Ground-state energy in the plane of matter with the Riesz repulsion 1/r¹²

Identical classical particles lie in the plane at mean density 1, with the pair energy v(r) = 1/r¹². Bound e₀, the infimum of the energy per particle e over all periodic configurations, with any cell and any number of particles in it.

Bounds are rounded outwards (lower ones down, upper ones up). Gaps come from the printed bounds.

The potential is a mixture of Gaussians, v = ∫ exp(−τr²) dμ with dμ = τ⁵ dτ/Γ(6). Each is positive and has a positive transform, so it contributes at least the larger of 0 and [(π/τ) − 1]/2. So split v at τ = π into the narrow part s = Γ(6, πr²)/(Γ(6) r¹²) and the wide part w, with ŵ(k) = ∫₀^π (π/τ) exp(−π²k²/τ) dμ. Poisson summation gives
e = b + ½ Σ n s(r) + ½ Σ m ŵ(k),
where n is the mean number of partners at distance r, m ≥ 0 is the Bragg intensity at |k| > 0 (1 for each reciprocal vector of a lattice), and transforms use exp(−2πik·x). Both sums are nonnegative, as in Onsager's argument, so e₀ ≥ b = [ŵ(0) − w(0)]/2 ≈ (1.6023 − 1.3353)/2, which rounds down to 0.1335.

Crystals, with both sums taken over all shells and their tails bounded:
crystal | first two r (n) | ½ Σ n s | first two k (m) | ½ Σ m ŵ | e, at most
triangular | 1.075 (6), 1.861 (6) | 1.0636 | 1.075 (6), 1.861 (6) | 0.0706 | 1.268
square | 1 (4), 1.414 (4) | 1.815 | 1 (4), 1.414 (4) | 0.084 | 2.033
kagome | 0.931 (4), 1.612 (4) | 4.4651 | 0.62 (0.67), 1.075 (0.67) | 0.1505 | 4.750
honeycomb | 0.877 (3), 1.52 (6) | 6.948 | 0.76 (1.5), 1.316 (6) | 0.148 | 7.230
Carried to more digits, the first has e ≤ 1.2676951255.

The sums can't both be small. For any radial Schwartz function g, Σ n g(r) − Σ m ĝ(k) = ĝ(0) − g(0), so g ≤ s and ĝ ≥ −ŵ give Cohn and Kumar's bound e₀ ≥ b + [ĝ(0) − g(0)]/2. One shell, the same in r and k, satisfies this identity for every cubic in x = πr² times e⁻ˣ if 2x² − 9x + 6 = 0 and n = m = eˣ/(2x − 1). The larger root is x = 3.686, so r = 1.0832 and n = 6.260. A cubic can thus gain at most (6.260/2)(0.3189 + 0.02203), which rounds up to 1.07. With x = πr² and y = πk², the transform takes x, x², x³ times e⁻ˣ to 1 − y, 2 − 4y + y², 6 − 18y + 9y² − y³ times e⁻ʸ. So
g = (10.6 + 1.964x + 2.094x² − 0.6705x³) e⁻ˣ has
ĝ = (12.729 + 1.729y − 3.9405y² + 0.6705y³) e⁻ʸ.
Interval arithmetic proves both inequalities for this pair, which gains 1.0645: e₀ ≥ 1.198.

Optimized polynomials, verified in the same way. Gaps are relative to the upper bound. The shells (uncertified) are the first with a weight over 0.001 in the relaxed optimum, the cheapest n, m ≥ 0 that obey Poisson's formula to that degree. No configuration need have them.
degree | r (n) | k (m) | lower bound | gap | seconds
3 | 1.083 (6.26) | 1.083 (6.26) | 1.2005 | 5.3% | 0.1
7 | 1.075 (6.03), 1.92 (9.31) | 1.075 (6.03), 1.92 (9.31) | 1.26074 | 0.55% | 0.2
11 | 1.075 (6.01), 1.884 (7.32) | 1.075 (6.01), 1.884 (7.32) | 1.26558 | 0.17% | 0.3
19 | 1.075 (6), 1.861 (6) | 1.075 (6), 1.861 (6) | 1.26769065 | 0.00035% | 0.4
31 | 1.075 (6), 1.861 (6) | 1.075 (6), 1.861 (6) | 1.2676951204 | 4.0×10⁻⁷% | 0.8
So 1.2676951204 ≤ e₀ ≤ 1.2676951255.

With the g of degree 31, Σ n (s − g) is at most twice the gap of 5.1×10⁻⁹ in any configuration at least as good as the best crystal here. For r ≤ 0.85, s − g ≥ 4.6, so a particle averages at most 2.3×10⁻⁹ partners there, where an ideal gas has 2.3. For r ≤ 0.95, s − g ≥ 0.6, so a particle averages at most 1.7×10⁻⁸ partners there, where an ideal gas has 2.8. For 1.25 ≤ r ≤ 1.55, s − g ≥ 0.045, so a particle averages at most 2.3×10⁻⁷ partners there, where an ideal gas has 2.6.